An exciton in a spherical nanocrystal with an ionized acceptor

An electron (1) and a hole (2) have the mass ratio m₂/m₁ = 4. In excitonic units, without image forces, H = −0.4∇₁² − 0.1∇₂² + 2/r₁ − 2/r₂ − 1/r₁₂, in the continuum ball r < 0.5, with ψ = 0 at its wall. Enclose E, the lowest L = 0 level.

Bounds are rounded outwards (lower ones, floors and orbital energies down, and upper ones and Ritz values up). Gaps and differences come from the printed numbers.

With T₁ and T₂ the kinetic terms, 0.2T₁ + 0.01T₂ − 1/r₁₂ is hydrogen-like with 1/μ = 0.162, so it's at least −μ/2 ≥ −3.09. The rest, with 0.8T₁ and 0.99T₂, has independent particles. Their orbitals, bounded by local energies and named as in hydrogen, put floors under the first levels. The last column is an estimate from above, from the largest basis below.
level | orbitals | their energies | floor | Ritz value
1 | 1s 1s | 21.80, −10.04 | 8.67 | 10.98
2 | 1s 2s | 21.80, 2.67 | 21.38 | 24.49
3 | 2p 2p | 33.12, 0.06 | 30.09 | 35.85
4 | 1s 3s | 21.80, 20.70 | 39.41 | 42.68
5 | 2p 3p | 33.12, 13.91 | 43.94 | 50.13
Given a floor ρ under level 2, Temple's inequality is E ≥ ⟨H⟩ − variance/(ρ − ⟨H⟩) for ⟨H⟩ < ρ. Lehmann's method optimizes it, and can use any later floor that exceeds the previous level's Ritz value, as at levels 2, 3, 4 and 5.

Let x₁, x₂ and x₁₂ be the distances in units of the radius. Trial functions are (1 − x₁)(1 − x₂) times a polynomial Q in them.
Q = 1 has, in the unit ball, ⟨−½∇₁²⟩ = 5, ⟨−½∇₂²⟩ = 5, ⟨1/x₁⟩ = 5/2, ⟨1/x₂⟩ = 5/2 and ⟨1/x₁₂⟩ = 25/14. In H these count 3.2, 0.8, 4, −4 and −2 times. So ⟨H⟩ ≈ 16.0000 + 4.0000 + 10.0000 − 10.0000 − 3.5714, and E ≤ 16.43. With variance 229.39, Temple subtracts 229.39/4.9514: E ≥ −29.9, which is weaker than level 1's floor.
Q = −1 + x₂ has ⟨−½∇₁²⟩ = 5, ⟨−½∇₂²⟩ = 7, ⟨1/x₁⟩ = 5/2, ⟨1/x₂⟩ = 7/2 and ⟨1/x₁₂⟩ = 133/66. So ⟨H⟩ ≈ 16.000 + 5.600 + 10.000 − 14.000 − 4.030, and E ≤ 13.57. With variance 226.0, Temple subtracts 226.0/7.81: E ≥ −15.4, which is weaker than level 1's floor.
Q = −8 − 6x₁ + 20x₂ + x₁₂ + 2x₁² + 3x₁x₂ − 13x₂² + x₁x₁₂ − x₂x₁₂ has ⟨−½∇₁²⟩ ≈ 5.05977, ⟨−½∇₂²⟩ ≈ 10.8108, ⟨1/x₁⟩ ≈ 2.28084, ⟨1/x₂⟩ ≈ 4.54751 and ⟨1/x₁₂⟩ ≈ 2.13815. So ⟨H⟩ ≈ 16.191 + 8.649 + 9.123 − 18.190 − 4.276, and E ≤ 11.50. With variance 68.73, Temple subtracts 68.73/9.883: E ≥ 4.54, which is weaker than level 1's floor.

All Q up to a given degree, with gaps relative to ⟨1/r₁₂⟩ ≈ 4.30:
degree | functions | level whose floor is used | Lehmann lower | Ritz upper | relative gap | seconds, given the integrals
0 | 1 | 2 | −30 | 16.5 | 11 | 0.007
1 | 4 | 2 | −4 | 13.2 | 4.0 | 0.01
2 | 10 | 2 | 7.2 | 11.44 | 0.99 | 0.02
3 | 20 | 4 | 10.50 | 11.033 | 0.12 | 0.02
4 | 35 | 4 | 10.922 | 10.9756 | 0.012 | 0.02
5 | 56 | 5 | 10.9671 | 10.97083 | 8.7e-4 | 0.03
7 | 120 | 5 | 10.970508 | 10.9705272 | 4.5e-6 | 0.04
9 | 220 | 5 | 10.9705234 | 10.9705266 | 7.4e-7 | 0.1
The first of these printed bounds to beat the floor 8.67 is at degree 3.

At degree 5, keeping only some powers of x₁₂, with the best Ritz value standing for E:
powers | functions | Lehmann | Ritz | E − Lehmann | Ritz − E
0 only | 21 | 10.73 | 11.041 | 0.24 | 0.070
0, 2, 4 | 34 | 10.85 | 10.983 | 0.12 | 0.012
0, 1 | 36 | 10.948 | 10.9731 | 0.023 | 0.0026

The best function's kinetic energies are 16.06 and 11.01, and the central charge contributes 9.096 and −20.90 (uncertified). As the radius varies:
radius | lower | upper
0.3 | 44.5478 | 44.5479
0.4 | 21.6157 | 21.6158
0.5 | 10.9705 | 10.9706
0.6 | 5.1222 | 5.1223